# Bounds from the two-particle reduced Hamiltonian: 4 electrons in 4 orbitals of N-methylformamide with its C3–O bond stretched to 1.40 Å

N-methylformamide (C₂H₅NO, SMILES CNC=O, with its heavy atoms numbered from the left), with its C3–O bond stretched from 1.21 to 1.40 Å. Bond lengths in Å: N–C3 1.34. We keep 4 electrons in 4 localized RHF/6-31G orbitals, and freeze the other 28. Filled in the mean field: 1 = π(N–C3), 2 = σ(C3–O). Empty: 3 = σ*(C3–O), 4 = π*(N–C3–O).

H = Σ h_pq E_pq + ½ Σ (pq|rs) (E_pq E_rs − δ_qr E_ps), where E_pq = a†_p↑ a_q↑ + a†_p↓ a_q↓. It is defined by these rounded integrals, in units of 10 millihartree, with h_pq = h_qp and (pq|rs) = (qp|rs) = (rs|pq). Any others are zero.
h11 = −168, h22 = −229, h33 = −124, h44 = −148, h14 = 5, h23 = −5
(11|11) = 58, (11|22) = 30, (11|33) = 30, (11|44) = 40, (22|22) = 77, (22|33) = 70, (22|44) = 49, (33|33) = 69, (33|44) = 50, (44|44) = 51
(14|14) = 8, (23|23) = 19, (24|24) = 2, (34|34) = 3
(11|14) = 10, (11|23) = 5, (22|14) = −8, (22|23) = −5, (33|14) = −8, (33|23) = −6, (44|14) = −5, (44|23) = 5
(12|24) = −1, (12|34) = −1, (13|24) = −1, (13|34) = −1, (14|23) = −1, (24|34) = 2

Proved bounds are rounded outwards, and the gaps between them come from the printed numbers. Means, estimates and other approximate numbers below are rounded one at a time, so a list of them can miss its exact total in the last digit, and one that shows as zero may just be small. The bounds and gains that are used to compare choices come from unrounded coefficients, so a proof with rounded ones can differ from them. Choices that are combined are tuned again together, so their gains do not simply add.

The aim is to bound the lowest energy E of 4 electrons from below, with a proof that diagonalizes only a two-particle matrix.

## A trial state

H is small enough to diagonalize numerically, so we use the ground state and its energy to choose a short trial state, allowing up to nine configurations and 36 determinants in all. For an upper bound, mix these configurations, where |2200⟩ means a†_1↑ a†_1↓ a†_2↑ a†_2↓ acting on the vacuum, and so on:
φ1 = |2200⟩
φ2 = |2020⟩
φ3 = |0202⟩
The determinant |2200⟩ has the energy −2·168 − 2·229 + 58 + 77 + 4·30 = −539. By the Slater–Condon rules, the lower triangle of ⟨φi|H + 539|φj⟩ is
φ1: 0
φ2: 19, 202
φ3: 8, 0, 105
Take ψ = 50 φ1 − 5 φ2 − 4 φ3. Then ⟨ψ|H + 539|ψ⟩ = −5970 and ⟨ψ|ψ⟩ = 2541, so E ≤ −539 − 5970/2541 ≤ −541.34.

## Putting every pair in the lowest pair state

Each of N particles belongs to N − 1 pairs, so H is the sum over all pairs of M/(N − 1), where M = h(1) + h(2) + (N − 1) v(1, 2) is Coleman's reduced Hamiltonian for two particles, and v is the repulsion. If M's lowest eigenvalue is m, then M − m is a sum of projectors on pair states, each of which contributes the square of an operator that removes a pair. There are N(N − 1)/2 pairs, so E ≥ N m/2.

Write s12 for the singlet pair state of orbitals 1 and 2, t12 for their triplets, and so on. The diagonal of M is 2 h_pp + (N − 1)(pp|pp) for s_pp, and h_pp + h_qq + (N − 1)((pp|qq) ± (pq|pq)) for s_pq and t_pq. All eigenvalues below include the off-diagonal elements too, and were bounded in exact arithmetic.

With N = 4 electrons, the diagonal is
s11 −162, s12 −307, s13 −202, s14 −172, s22 −227, s23 −86, s24 −224, s33 −41, s34 −113, s44 −143
t12 −307, t13 −202, t14 −220, t23 −200, t24 −236, t34 −131
Its lowest singlet and triplet eigenvalues are at least −313.09 and −311.35, so E ≥ −2·313.09 = −626.18.

The same can be done with the 4 holes. The completely filled state has the energy −71. Holes repel each other as electrons do, and their one-particle matrix is minus the Fock matrix of that state, h′_pq = −h_pq − Σ_r (2 (pq|rr) − (pr|rq)):
h′11 = −82, h′22 = −125, h′33 = −223, h′44 = −168, h′14 = 20, h′23 = −2

With N = 4 holes, the diagonal is
s11 10, s12 −117, s13 −215, s14 −106, s22 −19, s23 −81, s24 −140, s33 −239, s34 −232, s44 −183
t12 −117, t13 −215, t14 −154, t23 −195, t24 −152, t34 −250
Its lowest singlet and triplet eigenvalues are at least −256.8 and −250.53, so E ≥ −71 − 2·256.8 = −584.6.

Holes do better, so go on with holes. The bound is still about 43.3 below the upper bound.

## Limits on how the pairs can be distributed

From now on let s12 and t12 also stand for the mean numbers of hole pairs in those states, and n1 for the mean number of holes in orbital 1. Counting pairs gives 3 n1 = 2 s11 + Σ_q (s1q + t1q), over q ≠ 1. The bound lets all 6 pairs sit in one state, which fermions can't do. None of these quantities can be negative:
- 3 − Σ s, summed over all singlet states, which is half the excess of the total spin squared over its least value.
- 1 − n_p + s_pp, 2 − n_p − n_q + 2 s_pq and 6 − 3 n_p − 3 n_q + 2 t_pq, from squaring the operators that add a pair of holes (the D condition).
- n_p − 2 s_pp, n_p + s_pq − t_pq and 3 n_p − 3 s_pq − t_pq, from squaring the operators that flip a spin in p, or move a particle from p to q without or with a spin matrix (the G condition).
Subtracting any positive multiples of them from H only lowers it, and changes only the diagonal of M and a constant. Subtracting x s_pq or x t_pq lowers that element by 3x, and subtracting x n_p lowers each element by x for each of its particles in p.

Optimizing all 45 quantities together shows that they could raise the bound to about −553.06 (computed, not proved), and we look for a short proof that comes close to that. We add a few quantities at a time, and stop when the rest would close little of the gap to the upper bound.

## Round 1

The bound so far would be reached by about these numbers of pairs, after sharing out any under 0.1 among the rest:
s22 = 0.28, s23 = 0.1, s33 = 5.62
They imply n ≈ (0.00, 0.22, 3.78, 0.00), against (0.01, 0.02, 1.98, 1.99) in ψ. That puts more than two holes in orbital 3. By itself a quantity can help only if it is negative for these numbers, and it can be used most heavily if it is nearly zero in ψ. Each table has a selection of the quantities not yet subtracted. Of those that are clearly negative, it has up to seven that are most negative compared with their effect on M, and any with Σ s. Of those that are clearly positive, it has the one that is smallest in ψ. The last column is what each quantity would add alone, with the best multiples (computed, not proved).

| quantity | for these numbers | in ψ | gain |
| --- | --- | --- | --- |
| 3 − Σ s | −3.00 | 0.00 | 6.3 |
| n3 − 2 s33 | −7.46 | 0.00 | 9.9 |
| 2 − n1 − n3 + 2 s13 | −1.78 | 0.02 | 11.2 |
| 6 − 3 n1 − 3 n3 + 2 t13 | −5.34 | 0.06 | 12.4 |
| 2 − n1 − n4 + 2 s14 | 2.00 | 0.00 | 0.0 |
| 2 − n2 − n3 + 2 s23 | −1.80 | 0.00 | 12.5 |
| 6 − 3 n2 − 3 n3 + 2 t23 | −6.00 | 0.00 | 12.5 |
| 6 − 3 n3 − 3 n4 + 2 t34 | −5.34 | 0.00 | 5.9 |

Optimizing these together, and leaving out those that add little, leads us to subtract
2.3(6 − 3 n2 − 3 n3 + 2 t23)

This leaves the constant 13.8 to pay, and the diagonal of M becomes
s11 10, s12 −110.1, s13 −208.1, s14 −106, s22 −5.2, s23 −67.2, s24 −133.1, s33 −225.2, s34 −225.1, s44 −183
t12 −110.1, t13 −208.1, t14 −154, t23 −195, t24 −145.1, t34 −243.1
Its lowest singlet and triplet eigenvalues are at least −243.26 and −243.63, so E ≥ −71 − 2·243.63 − 13.8 = −572.06.

## Round 2

The bound so far would be reached by about these numbers of pairs, after sharing out any under 0.1 among the rest:
t34 = 6
They imply n ≈ (0.00, 0.00, 2.00, 2.00).

| quantity | for these numbers | in ψ | gain |
| --- | --- | --- | --- |
| 3 − Σ s | 3.00 | 0.00 | 0.0 |
| 1 − n3 + s33 | −1.00 | 0.01 | 14.3 |
| 1 − n4 + s44 | −1.00 | 0.01 | 14.0 |
| 2 − n3 − n4 + 2 s34 | −2.00 | 0.00 | 4.7 |
| n3 + s34 − t34 | −4.00 | 0.01 | 9.2 |
| n4 + s34 − t34 | −4.00 | 0.02 | 9.2 |

Optimizing these together with the ones subtracted earlier, and leaving out those that add little, leads us to subtract, in all,
14.4(1 − n3 + s33) + 13.8(6 − 3 n2 − 3 n3 + 2 t23) + 2.3(2 − n3 − n4 + 2 s34)

This leaves the constant 101.8 to pay, and the diagonal of M becomes
s11 10, s12 −75.6, s13 −156.9, s14 −103.7, s22 63.8, s23 18.5, s24 −96.3, s33 −166, s34 −185.4, s44 −178.4
t12 −75.6, t13 −156.9, t14 −151.7, t23 −178.3, t24 −108.3, t34 −189.6
Its lowest singlet and triplet eigenvalues are at least −190.31 and −190.24, so E ≥ −71 − 2·190.31 − 101.8 = −553.42.

## Where the slack is

As we saw, all the quantities together give about −553.06. They only change the diagonal of M. The full D, Q and G conditions, whose squares also mix different orbitals, would give about −541.57 with the same limit on the spin (both computed, not proved).

The lower bound is at most 12.08 below the upper bound. Evaluating each nonnegative part in ψ shows where that slack lies.

| part | slack |
| --- | --- |
| 14.4(1 − n3 + s33) | 0.14 |
| 13.8(6 − 3 n2 − 3 n3 + 2 t23) | 0.00 |
| 2.3(2 − n3 − n4 + 2 s34) | 0.00 |
| the pairs above the lowest eigenvalue of M | 11.93 |
| rounding of the total and of the rows above | 0.01 |

## Result

So −553.42 ≤ E ≤ −541.34 is proved for this Hamiltonian. The window is 12.08 wide (about 121 millihartree). Diagonalizing in floating point gives E ≈ −541.50, which isn't part of the proof.

# The same method for one C–N π bond and one C–O σ bond of N-methylformamide with its C3–O bond stretched to 1.60 Å

N-methylformamide (C₂H₅NO, SMILES CNC=O, with its heavy atoms numbered from the left), with its C3–O bond stretched from 1.21 to 1.60 Å. Bond lengths in Å: N–C3 1.34. We keep 4 electrons in 4 localized RHF/6-31G orbitals, and freeze the other 28. Filled in the mean field: 1 = π(N–C3), 2 = σ(C3–O). Empty: 3 = σ*(C3–O), 4 = π*(N–C3).

H = Σ h_pq E_pq + ½ Σ (pq|rs) (E_pq E_rs − δ_qr E_ps), where E_pq = a†_p↑ a_q↑ + a†_p↓ a_q↓. It is defined by these rounded integrals, in units of 10 millihartree, with h_pq = h_qp and (pq|rs) = (qp|rs) = (rs|pq). Any others are zero.
h11 = −169, h22 = −195, h33 = −123, h44 = −146, h14 = 5, h23 = −12
(11|11) = 57, (11|22) = 30, (11|33) = 28, (11|44) = 42, (22|22) = 66, (22|33) = 63, (22|44) = 46, (33|33) = 67, (33|44) = 44, (44|44) = 51
(12|12) = 1, (14|14) = 10, (23|23) = 19, (24|24) = 3, (34|34) = 3
(11|14) = 10, (11|23) = 6, (22|14) = −8, (33|14) = −7, (33|23) = −8, (44|14) = −5, (44|23) = 8
(12|24) = −1, (12|34) = −1, (13|24) = −1, (13|34) = −1, (14|23) = −2, (24|34) = 2

The aim is to bound the lowest energy E of 4 electrons from below, with a proof that diagonalizes only a two-particle matrix.

## A trial state

H is small enough to diagonalize numerically, so we use the ground state and its energy to choose a short trial state, allowing up to nine configurations and 36 determinants in all. For an upper bound, mix these configurations, where |↑20↓⟩ means a†_1↑ a†_2↑ a†_2↓ a†_4↓ acting on the vacuum, and so on:
φ1 = |2200⟩
φ2 = |2020⟩
φ3 = |0202⟩
φ4 = |↑↓↑↓⟩ − |↑↓↓↑⟩ − |↓↑↑↓⟩ + |↓↑↓↑⟩
φ5 = |↑20↓⟩ − |↓20↑⟩
The determinant |2200⟩ has the energy −2·169 − 2·195 + 57 + 66 + 4·30 − 2·1 = −487. By the Slater–Condon rules, the lower triangle of ⟨φi|H + 487|φj⟩ is
φ1: 0
φ2: 19, 139
φ3: 10, 0, 100
φ4: 6, 0, 0, 380
φ5: 0, 0, −30, −8, 96
Take ψ = 50 φ1 − 7 φ2 − 5 φ3 − φ4 − 2 φ5. Then ⟨ψ|H + 487|ψ⟩ = −9457 and ⟨ψ|ψ⟩ = 2586, so E ≤ −487 − 9457/2586 ≤ −490.65.

## Putting every pair in the lowest pair state

All eigenvalues below include the off-diagonal elements too, and were bounded in exact arithmetic.

With N = 4 electrons, the diagonal is
s11 −167, s12 −271, s13 −208, s14 −159, s22 −192, s23 −72, s24 −194, s33 −45, s34 −128, s44 −139
t12 −277, t13 −208, t14 −219, t23 −186, t24 −212, t34 −146
Its lowest singlet and triplet eigenvalues are at least −277.1 and −281.1, so E ≥ −2·281.1 = −562.2.

The same can be done with the 4 holes. The completely filled state has the energy −85. Holes repel each other as electrons do, and their one-particle matrix is minus the Fock matrix of that state, h′_pq = −h_pq − Σ_r (2 (pq|rr) − (pr|rq)):
h′11 = −77, h′22 = −126, h′33 = −192, h′44 = −153, h′14 = 18, h′23 = −6

With N = 4 holes, the diagonal is
s11 17, s12 −110, s13 −185, s14 −74, s22 −54, s23 −72, s24 −132, s33 −183, s34 −204, s44 −153
t12 −116, t13 −185, t14 −134, t23 −186, t24 −150, t34 −222
Its lowest singlet and triplet eigenvalues are at least −215.36 and −224.02, so E ≥ −85 − 2·224.02 = −533.04.

Holes do better, so go on with holes. The bound is still about 42.4 below the upper bound.

## Limits on how the pairs can be distributed

From now on let s12 and t12 also stand for the mean numbers of hole pairs in those states, and n1 for the mean number of holes in orbital 1. Counting pairs gives 3 n1 = 2 s11 + Σ_q (s1q + t1q), over q ≠ 1. None of these quantities can be negative:
- 3 − Σ s, summed over all singlet states, which is half the excess of the total spin squared over its least value.
- 1 − n_p + s_pp, 2 − n_p − n_q + 2 s_pq and 6 − 3 n_p − 3 n_q + 2 t_pq, from squaring the operators that add a pair of holes (the D condition).
- n_p − 2 s_pp, n_p + s_pq − t_pq and 3 n_p − 3 s_pq − t_pq, from squaring the operators that flip a spin in p, or move a particle from p to q without or with a spin matrix (the G condition).
Subtracting x s_pq or x t_pq lowers that element by 3x, and subtracting x n_p lowers each element by x for each of its particles in p.

Optimizing all 45 quantities together shows that they could raise the bound to about −508.68 (computed, not proved), and we look for a short proof that comes close to that.

## Round 1

The bound so far would be reached by about these numbers of pairs, after sharing out any under 0.1 among the rest:
t24 = 0.15, t34 = 5.85
They imply n ≈ (0.00, 0.05, 1.95, 2.00), against (0.02, 0.04, 1.96, 1.98) in ψ. The last column is what each quantity would add alone, with the best multiples (computed, not proved).

| quantity | for these numbers | in ψ | gain |
| --- | --- | --- | --- |
| 3 − Σ s | 3.00 | 0.00 | 0.0 |
| 1 − n3 + s33 | −0.95 | 0.02 | 4.7 |
| 1 − n4 + s44 | −1.00 | 0.01 | 8.5 |
| 2 − n2 − n4 + 2 s24 | −0.05 | 0.02 | 0.5 |
| n2 + s24 − t24 | −0.10 | 0.00 | 1.1 |
| 2 − n3 − n4 + 2 s34 | −1.95 | 0.00 | 4.2 |
| n3 + s34 − t34 | −3.90 | 0.03 | 8.4 |
| n4 + s34 − t34 | −3.85 | 0.04 | 8.2 |

Optimizing these together, and leaving out those that add little, leads us to subtract
9.3(3 − Σ s) + 22.1(1 − n4 + s44) + 7.1(n4 + s34 − t34)

This leaves the constant 50 to pay, and the diagonal of M becomes
s11 44.9, s12 −82.1, s13 −157.1, s14 −31.1, s22 −26.1, s23 −44.1, s24 −89.1, s33 −155.1, s34 −182.4, s44 −161.4
t12 −116, t13 −185, t14 −119, t23 −186, t24 −135, t34 −185.7
Its lowest singlet and triplet eigenvalues are at least −189.01 and −189.02, so E ≥ −85 − 2·189.02 − 50 = −513.04.

## Round 2

The bound so far would be reached by about these numbers of pairs, after sharing out any under 0.1 among the rest:
s22 = 0.15, s23 = 0.14, s33 = 1.56, s34 = 0.93, s44 = 0.21, t13 = 0.73, t24 = 0.13, t34 = 2.15
They imply n ≈ (0.24, 0.19, 2.36, 1.21).

| quantity | for these numbers | in ψ | gain |
| --- | --- | --- | --- |
| n3 − 2 s33 | −0.76 | 0.00 | 2.2 |
| 2 − n1 − n3 + 2 s13 | −0.60 | 0.04 | 1.6 |
| n1 + s13 − t13 | −0.49 | 0.00 | 0.9 |
| 2 − n2 − n3 + 2 s23 | −0.27 | 0.00 | 0.8 |
| 6 − 3 n2 − 3 n3 + 2 t23 | −1.64 | 0.00 | 3.8 |
| n2 + s24 − t24 | 0.06 | 0.00 | 0.0 |
| 6 − 3 n3 − 3 n4 + 2 t34 | −0.40 | 0.00 | 1.1 |
| 3 n4 − 3 s34 − t34 | −1.31 | 0.11 | 1.9 |

Optimizing these together with the ones subtracted earlier, and leaving out those that add little, leads us to subtract, in all,
15.9(1 − n4 + s44) + 5.9(6 − 3 n2 − 3 n3 + 2 t23) + 2.1(n4 + s34 − t34)

This leaves the constant 51.3 to pay, and the diagonal of M becomes
s11 17, s12 −92.3, s13 −167.3, s14 −60.2, s22 −18.6, s23 −36.6, s24 −100.5, s33 −147.6, s34 −178.8, s44 −173.1
t12 −98.3, t13 −167.3, t14 −120.2, t23 −186, t24 −118.5, t34 −184.2
Its lowest singlet and triplet eigenvalues are at least −186.44 and −186.44, so E ≥ −85 − 2·186.44 − 51.3 = −509.18.

## Where the slack is

As we saw, all the quantities together give about −508.68. They only change the diagonal of M. The full D, Q and G conditions, whose squares also mix different orbitals, would give about −491.00 with the same limit on the spin (both computed, not proved).

The lower bound is at most 18.53 below the upper bound.

| part | slack |
| --- | --- |
| 15.9(1 − n4 + s44) | 0.15 |
| 5.9(6 − 3 n2 − 3 n3 + 2 t23) | 0.01 |
| 2.1(n4 + s34 − t34) | 0.09 |
| the pairs above the lowest eigenvalue of M | 18.27 |
| rounding of the total and of the rows above | 0.01 |

## Result

So −509.18 ≤ E ≤ −490.65 is proved for this Hamiltonian. The window is 18.53 wide (about 185 millihartree). Diagonalizing in floating point gives E ≈ −490.83, which isn't part of the proof.

# The same method for one C–N π bond and one C–O σ bond of N-methylformamide with its C3–O bond stretched to 2.25 Å

N-methylformamide (C₂H₅NO, SMILES CNC=O, with its heavy atoms numbered from the left), with its C3–O bond stretched from 1.21 to 2.25 Å. Bond lengths in Å: N–C3 1.34. We keep 4 electrons in 4 localized RHF/6-31G orbitals, and freeze the other 28. Filled in the mean field: 1 = π(N–C3), 2 = σ(C3–O). Empty: 3 = σ*(C3–O), 4 = π*(N–C3).

H = Σ h_pq E_pq + ½ Σ (pq|rs) (E_pq E_rs − δ_qr E_ps), where E_pq = a†_p↑ a_q↑ + a†_p↓ a_q↓. It is defined by these rounded integrals, in units of 10 millihartree, with h_pq = h_qp and (pq|rs) = (qp|rs) = (rs|pq). Any others are zero.
h11 = −170, h22 = −169, h33 = −93, h44 = −148, h14 = 5, h23 = −20
(11|11) = 56, (11|22) = 32, (11|33) = 20, (11|44) = 44, (22|22) = 60, (22|33) = 40, (22|44) = 47, (33|33) = 71, (33|44) = 27, (44|44) = 55
(12|12) = 1, (14|14) = 11, (23|23) = 9, (24|24) = 5, (34|34) = 1
(11|14) = 10, (11|23) = 6, (22|14) = −9, (22|23) = 9, (33|14) = −4, (33|23) = −12, (44|14) = −5, (44|23) = 10
(12|24) = −2, (12|34) = −1, (13|24) = −1, (14|23) = −2, (24|34) = 2

The aim is to bound the lowest energy E of 4 electrons from below, with a proof that diagonalizes only a two-particle matrix.

## A trial state

H is small enough to diagonalize numerically, so we use the ground state and its energy to choose a short trial state, allowing up to nine configurations and 36 determinants in all. For an upper bound, mix these configurations, where |2↑↓0⟩ means a†_1↑ a†_1↓ a†_2↑ a†_3↓ acting on the vacuum, and so on:
φ1 = |2200⟩
φ2 = |0202⟩
φ3 = |2020⟩
φ4 = |2002⟩
φ5 = |2↑↓0⟩ − |2↓↑0⟩
φ6 = |↑↓↑↓⟩ − |↑↓↓↑⟩ − |↓↑↑↓⟩ + |↓↑↓↑⟩
φ7 = |0↑↓2⟩ − |0↓↑2⟩
The determinant |2200⟩ has the energy −2·170 − 2·169 + 56 + 60 + 4·32 − 2·1 = −436. By the Slater–Condon rules, the lower triangle of ⟨φi|H + 436|φj⟩ is
φ1: 0
φ2: 11, 95
φ3: 9, 0, 117
φ4: 5, 1, 1, 65
φ5: 2, 0, −40, 4, 84
φ6: 6, 0, 0, −2, −12, 222
φ7: 0, 14, 0, 0, 22, 30, 248
Take ψ = 50 φ1 − 6 φ2 − 5 φ3 − 3 φ4 − 4 φ5 − 2 φ6 + φ7. Then ⟨ψ|H + 436|ψ⟩ = −7308 and ⟨ψ|ψ⟩ = 2620, so E ≤ −436 − 7308/2620 ≤ −438.78.

## Putting every pair in the lowest pair state

All eigenvalues below include the off-diagonal elements too, and were bounded in exact arithmetic.

With N = 4 electrons, the diagonal is
s11 −172, s12 −240, s13 −203, s14 −153, s22 −158, s23 −115, s24 −161, s33 27, s34 −157, s44 −131
t12 −246, t13 −203, t14 −219, t23 −169, t24 −191, t34 −163
Its lowest singlet and triplet eigenvalues are at least −249.6 and −250.53, so E ≥ −2·250.53 = −501.06.

The same can be done with the 4 holes. The completely filled state has the energy −132. Holes repel each other as electrons do, and their one-particle matrix is minus the Fock matrix of that state, h′_pq = −h_pq − Σ_r (2 (pq|rr) − (pr|rq)):
h′11 = −66, h′22 = −114, h′33 = −142, h′44 = −126, h′14 = 14, h′23 = −7

With N = 4 holes, the diagonal is
s11 36, s12 −81, s13 −148, s14 −27, s22 −48, s23 −109, s24 −84, s33 −71, s34 −184, s44 −87
t12 −87, t13 −148, t14 −93, t23 −163, t24 −114, t34 −190
Its lowest singlet and triplet eigenvalues are at least −192.43 and −193.82, so E ≥ −132 − 2·193.82 = −519.64.

Electrons do better, so go on with electrons. The bound is still about 62.3 below the upper bound.

## Limits on how the pairs can be distributed

From now on let s12 and t12 also stand for the mean numbers of electron pairs in those states, and n1 for the mean number of electrons in orbital 1. Counting pairs gives 3 n1 = 2 s11 + Σ_q (s1q + t1q), over q ≠ 1. None of these quantities can be negative:
- 3 − Σ s, summed over all singlet states, which is half the excess of the total spin squared over its least value.
- 1 − n_p + s_pp, 2 − n_p − n_q + 2 s_pq and 6 − 3 n_p − 3 n_q + 2 t_pq, from squaring the operators that add a pair of electrons (the Q condition).
- n_p − 2 s_pp, n_p + s_pq − t_pq and 3 n_p − 3 s_pq − t_pq, from squaring the operators that flip a spin in p, or move a particle from p to q without or with a spin matrix (the G condition).
Subtracting x s_pq or x t_pq lowers that element by 3x, and subtracting x n_p lowers each element by x for each of its particles in p.

Optimizing all 45 quantities together shows that they could raise the bound to about −466.94 (computed, not proved), and we look for a short proof that comes close to that.

## Round 1

The bound so far would be reached by about these numbers of pairs, after sharing out any under 0.1 among the rest:
t12 = 5.59, t24 = 0.41
They imply n ≈ (1.86, 2.00, 0.00, 0.14), against (1.96, 1.95, 0.04, 0.04) in ψ. The last column is what each quantity would add alone, with the best multiples (computed, not proved).

| quantity | for these numbers | in ψ | gain |
| --- | --- | --- | --- |
| 3 − Σ s | 3.00 | 0.00 | 0.0 |
| 1 − n1 + s11 | −0.86 | 0.01 | 16.0 |
| 1 − n2 + s22 | −1.00 | 0.01 | 24.6 |
| 2 − n1 − n2 + 2 s12 | −1.86 | 0.01 | 0.3 |
| n1 + s12 − t12 | −3.73 | 0.05 | 0.6 |
| n2 + s12 − t12 | −3.59 | 0.04 | 0.6 |
| 2 − n2 − n4 + 2 s24 | −0.14 | 0.03 | 0.2 |
| n4 + s24 − t24 | −0.27 | 0.01 | 0.5 |

Optimizing these together, and leaving out those that add little, leads us to subtract
2.2(3 − Σ s) + 29.5(1 − n2 + s22) + 1.3(n2 + s12 − t12)

This leaves the constant 36.1 to pay, and the diagonal of M becomes
s11 −165.4, s12 −209.1, s13 −196.4, s14 −146.4, s22 −183.5, s23 −80.2, s24 −126.2, s33 33.6, s34 −150.4, s44 −124.4
t12 −213.9, t13 −203, t14 −219, t23 −140.8, t24 −162.8, t34 −163
Its lowest singlet and triplet eigenvalues are at least −219.12 and −219.14, so E ≥ −2·219.14 − 36.1 = −474.38.

## Round 2

The bound so far would be reached by about these numbers of pairs, after sharing out any under 0.1 among the rest:
s11 = 1.13, s12 = 0.91, s14 = 0.69, s44 = 0.23, t12 = 1.97, t14 = 0.9, t24 = 0.17
They imply n ≈ (2.24, 1.02, 0.00, 0.74).

| quantity | for these numbers | in ψ | gain |
| --- | --- | --- | --- |
| 1 − n1 + s11 | −0.11 | 0.01 | 0.4 |
| 6 − 3 n1 − 3 n2 + 2 t12 | 0.16 | 0.00 | 0.0 |
| 3 n2 − 3 s12 − t12 | −1.65 | 0.08 | 4.1 |
| 2 − n1 − n3 + 2 s13 | −0.24 | 0.03 | 0.1 |
| 6 − 3 n1 − 3 n3 + 2 t13 | −0.73 | 0.09 | 1.0 |
| 6 − 3 n1 − 3 n4 + 2 t14 | −1.15 | 0.01 | 1.2 |
| 3 n4 − 3 s14 − t14 | −0.75 | 0.10 | 0.8 |

Optimizing these together with the ones subtracted earlier, and leaving out those that add little, leads us to subtract, in all,
22.8(1 − n1 + s11) + 13.2(1 − n2 + s22) + 1.4(n2 + s12 − t12) + 1.3(3 n2 − 3 s12 − t12) + 6.4(6 − 3 n1 − 3 n4 + 2 t14)

This leaves the constant 74.4 to pay, and the diagonal of M becomes
s11 −156.4, s12 −182.6, s13 −161, s14 −91.8, s22 −181.8, s23 −107.1, s24 −133.9, s33 27, s34 −137.8, s44 −92.6
t12 −188, t13 −161, t14 −196.2, t23 −161.1, t24 −163.9, t34 −143.8
Its lowest singlet and triplet eigenvalues are at least −196.37 and −196.31, so E ≥ −2·196.37 − 74.4 = −467.14.

## Where the slack is

As we saw, all the quantities together give about −466.94. They only change the diagonal of M. The full D, Q and G conditions, whose squares also mix different orbitals, would give about −439.15 with the same limit on the spin (both computed, not proved).

The lower bound is at most 28.36 below the upper bound.

| part | slack |
| --- | --- |
| 22.8(1 − n1 + s11) | 0.33 |
| 13.2(1 − n2 + s22) | 0.17 |
| 1.4(n2 + s12 − t12) | 0.06 |
| 1.3(3 n2 − 3 s12 − t12) | 0.11 |
| 6.4(6 − 3 n1 − 3 n4 + 2 t14) | 0.06 |
| the pairs above the lowest eigenvalue of M | 27.62 |
| rounding of the total and of the rows above | 0.01 |

## Result

So −467.14 ≤ E ≤ −438.78 is proved for this Hamiltonian. The window is 28.36 wide (about 284 millihartree). Diagonalizing in floating point gives E ≈ −438.96, which isn't part of the proof.